Ising model on the fcc lattice: how to share the energy among clusters

The infinite fcc lattice consists of the integer points (x, y, z) with x + y + z even, with metric R² = x² + y² + z². Each site has a spin σ = ±1, and H = Σ J σᵢσⱼ, counting each pair once, with couplings labelled by symmetry class.

class | R² | example | pairs per site
1 | 2 | (0,0,0) to (1,1,0) | 6
2 | 4 | (0,0,0) to (2,0,0) | 3
4 | 8 | (0,0,0) to (2,2,0) | 6

Bound the ground-state energy per site, E₀, for (J₁, J₂, J₄) = (5, 2, 1), (−10, 11, 7) and (3, −1, −1).

With spatial averages C = ⟨σᵢσⱼ⟩, the energy per site is E = 6J₁C₁ + 3J₂C₂ + 6J₄C₄. If a cluster's energy ε averages to E over its symmetry images, then E₀ ≥ min ε. Equal shares divide each coefficient by the number of such terms in the cluster. Optimized shares, from a linear program, move weight between terms that are congruent under the lattice's symmetries. Consistent marginals also allow differences of congruent products that are not in H, which average to zero too. Every bound is checked exactly on all states. The clusters need not be nested, and a site's letter also stands for its value.

sites | cluster | terms in C₁, C₂, C₄ | states up to symmetry
5 | a (0,0,0), b (2,0,0), c (1,1,0), d (0,2,0), e (2,2,0) | 4, 4, 2 | 12
8 | a (0,1,−1), b (2,1,−1), c (0,0,0), d (2,0,0), e (0,2,0), f (2,2,0), g (0,1,1), k (2,1,1) | 8, 8, 4 | 34
10 | a (0,0,0), b (1,1,0), c (2,2,0), d (1,0,1), e (0,1,1), f (2,1,1), g (1,2,1), k (2,0,2), l (1,1,2), m (0,2,2) | 24, 3, 6 | 90
13 | a (1,0,−1), b (0,1,−1), c (2,1,−1), d (1,2,−1), e (0,0,0), f (2,0,0), g (1,1,0), k (0,2,0), l (2,2,0), m (1,0,1), o (0,1,1), p (2,1,1), r (1,2,1) | 36, 12, 6 | 288
14 | a (0,0,0), b (2,0,0), c (1,1,0), d (0,2,0), e (2,2,0), f (1,0,1), g (0,1,1), k (2,1,1), l (1,2,1), m (0,0,2), o (2,0,2), p (1,1,2), r (0,2,2), s (2,2,2) | 36, 15, 12 | 554

The 5-site cluster can be checked by hand. The table below lists its states up to symmetry and a flip of all spins, with their sums of the terms in C₁, C₂, C₄, and their energies.
For (5, 2, 1), equal shares for (C₁, C₂, C₄) are (15/2, 3/2, 3), which gives ε₁ ≥ −18.
For (−10, 11, 7), equal shares are (−15, 33/4, 21), which gives ε₂ ≥ −42.
For (3, −1, −1), equal shares are (9/2, −3/4, −3), which gives ε₃ ≥ −27.

abcde | sums of its terms | 2ε₁ | 4ε₂ | 4ε₃
+++++ | 4, 4, 2 | 84 | 60 | 36
++++− | 2, 0, 0 | 30 | −120 | 36
+++−− | 0, 0, −2 | −12 | −168 | 24
++−++ | −4, 4, 2 | −36 | 540 | −108
++−+− | −2, 0, 0 | −30 | 120 | −36
+−+−+ | 0, −4, 2 | 0 | 36 | −12

For (5, 2, 1), take σ = −1 only where 2x + z ≡ 0, 1 mod 4 (4-site cell, chalcopyrite-like order). Its moments (C₁, C₂, C₄) are (−1/3, 1/3, −1/3), so E₀ ≤ −10. The table gives a lowest state of each cluster under equal shares, and its lower bounds. Gaps, in brackets, are relative to the ordering energy (a uniformly random configuration’s energy minus this one’s), 10. Consistent marginals gain nothing over optimized shares on these clusters. An entry “same” repeats the bound to its left.

sites | lowest state | equal | optimized
5 | ++−++ | −18 (80%) | same
8 | +−−+−++− | −36 (260%) | −21 (110%)
10 | ++−−−+++−+ | −27/2 (35%) | −10
13 | +++−−−++++−−− | −38/3 (27%) | −21/2 (5.0%)
14 | ++−+−−−+++−+−− | −56/5 (12%) | −10

So E₀ = −10. On 8 sites equal shares pick +−−+−++−, which, averaged over the cluster's symmetries, gives ⟨ag⟩ = 1 but ⟨ab⟩ = −1, although these are congruent.

For (−10, 11, 7), take σ = −1 only at (1,0,−1), (1,−1,0), (0,0,0), (2,0,0), (3,1,0), (0,4,0), (0,−1,1), (3,0,1), (2,1,1), (3,2,1), (0,3,1), (1,4,1), (3,1,2), (0,2,2), (2,2,2), (1,3,2), (0,4,2), (1,2,3), with periods (4,0,0), (2,3,3), (2,3,−3) (36-site cell). Its moments are (7/27, −1/9, −7/27), so E₀ ≤ −271/9. Gaps, in brackets, are relative to the ordering energy, 271/9.

sites | lowest state | equal | optimized | marginals
5 | +++−− | −42 (39%) | same | same
8 | +−+−+−+− | −102 (239%) | −72 (139%) | same
10 | +++++−−−−− | −57 (89%) | −47 (56%) | same
13 | +++++++−−−−−− | −166/3 (84%) | −42 (39%) | same
14 | +++−−++++−−+++ | −181/5 (20%) | −162/5 (7.6%) | −281/9 (3.7%)

So −281/9 ≤ E₀ ≤ −271/9. On 14 sites optimized shares still allow ++++−++++−++++ (2/5), ++++−+++−−+−−− (3/10) and ++++−++−−−+−−− (3/10), which give ⟨acfl⟩ = 1/10 but ⟨abcg⟩ = 0.

For (3, −1, −1), take σ = −1 only where y ≡ 0 mod 2 (2-site cell, L1₀ order). Its moments are (−1/3, 1, 1), so E₀ ≤ −15. Gaps, in brackets, are relative to the ordering energy, 15. Optimized shares and consistent marginals gain nothing on these clusters.

sites | lowest state | equal
5 | ++−++ | −27 (80%)
8 | ++−−−−++ | −27 (80%)
10 | +++−−−−+++ | −15
13 | ++++−−−−−++++ | −15
14 | +++++−−−−+++++ | −15

So E₀ = −15.

The linear programs for the two largest clusters took 0.1 s on 13 sites and 0.2 s on 14 sites.